Counting the vibrational levels of ⁴¹K–²²Ne

Let ρ = r/(6.2 Å) > 0 be the scaled separation in ⁴¹K–²²Ne, and u = 1/ρ. Without rotation, in cm⁻¹,

H = −B d²/dρ² + V, B = 0.03065, V = −7.58u⁶ − 6.21u⁸ + 9.13u¹⁰.

B belongs to the reduced mass 14.31 daltons. V was fitted to counterpoise-corrected CCSD(T) energies in a diffuse triple-zeta basis from 5.3 to 11.7 Å (rms error 4% of the depth), so its coefficients are not the true long-range constants. The rounded numbers define H, whose continuum starts at 0.

Bound the number N of negative eigenvalues, and the scattering length of this model. All claims are about this model, not about experiment.

Bounds on the scattering length, and figures marked "at least" or "at most", are rounded outwards (lower ones down, upper ones up).

The substitution ψ(ρ) = ρφ(u) turns ⟨H⟩/B into ∫(φ′² + qφ²)du, where bound states have φ(0) = 0, and

q = V/(Bu⁴) ≈ −247.3u² − 202.6u⁴ + 297.9u⁶.

The long tail is now a finite well, since q ≥ 0 beyond u ≈ 1.14571. Bargmann's bound is the integral of u|q| over that well, about 106.53 + 76.38 − 110.55 = 72.36, so N ≤ 72.

The curve Au¹⁰ − Cu⁶ is solvable at zero energy, by u·exp(−√(A/B)u⁴/4) times Laguerre polynomials, and gains a level each time C/√(AB) passes 5, 13, 21, …. It lies under V for A = 5.8 and C = 10.48, as 2.9 − 6.21u² + 3.33u⁴ ≥ 0. Then C/√(AB) = 24.86, so N ≤ 3.

By Sturm's oscillation theorem, N is the number of nodes of the solution of φ″ = qφ that decays into the repulsive wall; it need not vanish at u = 0. Enclose q between staircases and integrate from a point beyond which q ≥ 0. The higher staircase, started with φ = 0, raises H and can only lose nodes. The lower one, started with φ′ = 0, can only gain them. On 6 steps of 0.2, with the phase 0.2√(−q) of each step in units of π:

u | q at most | phase | nodes so far | q at least | phase | nodes so far
1.2 to 1 | 114 | – | 0 | −153 | 0.79 | 1
1 to 0.8 | −152 | 0.78 | 1 | −176 | 0.84 | 2
0.8 to 0.6 | −101 | 0.64 | 1 | −164 | 0.82 | 2
0.6 to 0.4 | −43 | 0.42 | 2 | −102 | 0.64 | 3
0.4 to 0.2 | −10 | 0.20 | 2 | −44 | 0.42 | 4
0.2 to 0 | 0 | – | 2 | −11 | 0.21 | 4

These staircases give 2 ≤ N ≤ 4. Once the two counts agree, no level crosses zero between the staircases, and the scattering length −6.2φ′(0)/φ(0) Å lies between theirs. Starting from u = 1.5:

steps | N | scattering length (Å) | time
16 | 2 to 3 | no bound | 20 ms
64 | 3 | [16, 27] | 70 ms
256 | 3 | [19.0, 21.5] | 10 ms
1024 | 3 | [19.85, 20.45] | 50 ms
4096 | 3 | [20.07, 20.22] | 200 ms

So ⁴¹K–²²Ne has exactly 3 vibrational levels in this model. Bargmann's integral is 24.1 times that, and the solvable curve is sharp. The semiclassical count, the integer part of ∫√(−q)du/π + 3/8 = 3.305, is right. Gribakin and Flambaum's estimate of the length is 11.7522(1 − tan 2.8053439π) = 19.9928 Å, which is too low by at least 0.077 Å. Some other isotopes, with 4096 steps:

pair | B | semiclassical | N | scattering length (Å)
³⁹K–²⁰Ne | 0.0332 | 3.19 | 3 | [28.34, 28.64]
³⁹K–²¹Ne | 0.03215 | 3.24 | 3 | [24.29, 24.51]
⁴⁰K–²¹Ne | 0.03187 | 3.25 | 3 | [23.39, 23.60]
³⁹K–²²Ne | 0.03119 | 3.28 | 3 | [21.44, 21.62]

Gaps and ratios use the printed bounds unless stated. Intermediate decimals and uncertified values are each rounded from full precision.